Vibrational levels v = 0 to 7 of ³¹P¹⁴N⁻

The ²Π state of ³¹P¹⁴N⁻, not rotating and with electron spin ignored, is modelled in cm⁻¹ on the whole line by

H = −6.992 d²/dx² + V, V = 49700y² + 3100y³ − 200y⁴ − 6400y⁵ + 2500y⁶, y = 1 − e⁻ˣ < 1.

Here x = 2(r − 1.544) for a bond length r in Å, and the reduced mass 9.6434 u gives the kinetic coefficient K = 6.992. V was fitted to B3LYP/def2-TZVPPD energies from 1.35 to 1.85 Å (rms error 8 cm⁻¹ about its unrounded minimum) and made to keep a single well outside that range; the rounded numbers define H.

Enclose the eigenvalues E₀ < … < E₇. Could a single Morse curve have these 8 levels? All claims are about this model, not about experiment.

Bounds, including derived ones and any figure marked "at least", are rounded outwards (lower ones down, upper ones up). Unless stated otherwise, widths and differences come from the printed numbers.

A lower bound on E₇ from a trial function needs one on E₈ first. The Morse curve M = 48700y² lies under V, since V − M ≈ 1000y² + 3100y³ − 200y⁴ − 6400y⁵ + 2500y⁶ is never negative for y ≤ 1 (Sturm's theorem). Its levels, 1167.065(v + ½) − 6.992(v + ½)², are lower bounds by the min–max principle: E₀ ≥ 581.7, E₁ ≥ 1734.8, E₂ ≥ 2873.9, E₃ ≥ 3999.0, E₄ ≥ 5110.2, E₅ ≥ 6207.3, E₆ ≥ 7290.5, E₇ ≥ 8359.6 and E₈ ≥ 9414.8.

As trial functions take φ_v = exp(−(84.1 − v)x − 84.4e⁻ˣ) L_v^(168.2 − 2v)(168.8e⁻ˣ), with L a Laguerre polynomial. They are the eigenfunctions of a Morse curve close to 49807(y + 0.00237)², and their mean energies ε and variances σ² are rational. Kato's inequalities, ε − σ²/(β − ε) ≤ E_v ≤ ε + σ²/(ε − α) for E_(v−1) ≤ α < ε < β ≤ E_(v+1), pass each level's best bound so far to its neighbour. Going down, the first step is 8475.440 − 593.2/(9414.8 − 8475.440) for E₇. Going up from E₀ ≤ 588.01, the first step is 1753.980 + 453.6/1165.97 for E₁.

v | ε | σ² | lower | upper
0 | 588.006 | 210.5 | 587.82 | 588.01
1 | 1753.980 | 453.6 | 1753.58 | 1754.37
2 | 2907.060 | 445.4 | 2906.66 | 2907.45
3 | 4047.140 | 353.3 | 4046.82 | 4047.45
4 | 5174.115 | 282.2 | 5173.86 | 5174.37
5 | 6287.888 | 288.7 | 6287.62 | 6288.15
6 | 7388.360 | 393.7 | 7387.99 | 7388.72
7 | 8475.440 | 593.2 | 8474.80 | 8475.99

Lehmann's method uses all functions at once: if (H − λ)(H − 9414.8) is negative on a j-dimensional space, at least j levels lie between λ and 9414.8, and as at most 8 lie below that, E_(8−j) > λ. Take exp(−(77.1 + k)x − 84.4e⁻ˣ) for k = 0, …, N − 1, which span φ₀ to φ₇ at N = 8. With Ritz values from above, the widths for some of the levels, in parts per million of the fundamental (1166 cm⁻¹), are as follows. The first row is the table above, and the others are taken before rounding. Only the first row's time includes optimizing the exponents.

functions | E₀ | E₁ | E₃ | E₅ | E₆ | E₇ | time
one each | 160 | 680 | 540 | 450 | 630 | 1000 | 700 ms
N = 8 | <0.001 | 0.0035 | 0.52 | 54 | 110 | 370 | 9 ms
N = 12 | <0.001 | <0.001 | <0.001 | 0.0048 | 0.10 | 9.1 | 10 ms
N = 16 | <0.001 | <0.001 | <0.001 | <0.001 | <0.001 | <0.001 | 20 ms

For v = 2, 3 and 4, ε is provably below E_v (by up to 0.041), so the mean alone would have been a false upper bound. The best of these enclosures for ³¹P¹⁴N⁻, rounded outwards, are:

v | E_v | E_v − 2E_(v−1) + E_(v−2)
0 | [587.8318, 587.8319] | –
1 | [1753.9521, 1753.9522] | –
2 | [2907.0948, 2907.0949] | [−12.9778, −12.9774]
3 | [4047.1810, 4047.1811] | [−13.0567, −13.0563]
4 | [5174.1297, 5174.1298] | [−13.1377, −13.1373]
5 | [6287.8584, 6287.8585] | [−13.2202, −13.2198]
6 | [7388.2837, 7388.2838] | [−13.3036, −13.3032]
7 | [8475.3217, 8475.3218] | [−13.3875, −13.3871]

A Morse spectrum has equal second differences, so these levels are not one. Extrapolating it from the lowest three gives 21E₂ − 35E₁ + 15E₀ for v = 7. That lies in [8478.1408, 8478.1479], and is too high by at least 2.8 cm⁻¹.

Gaps and ratios use the printed bounds unless stated. Intermediate decimals and uncertified values are each rounded from full precision.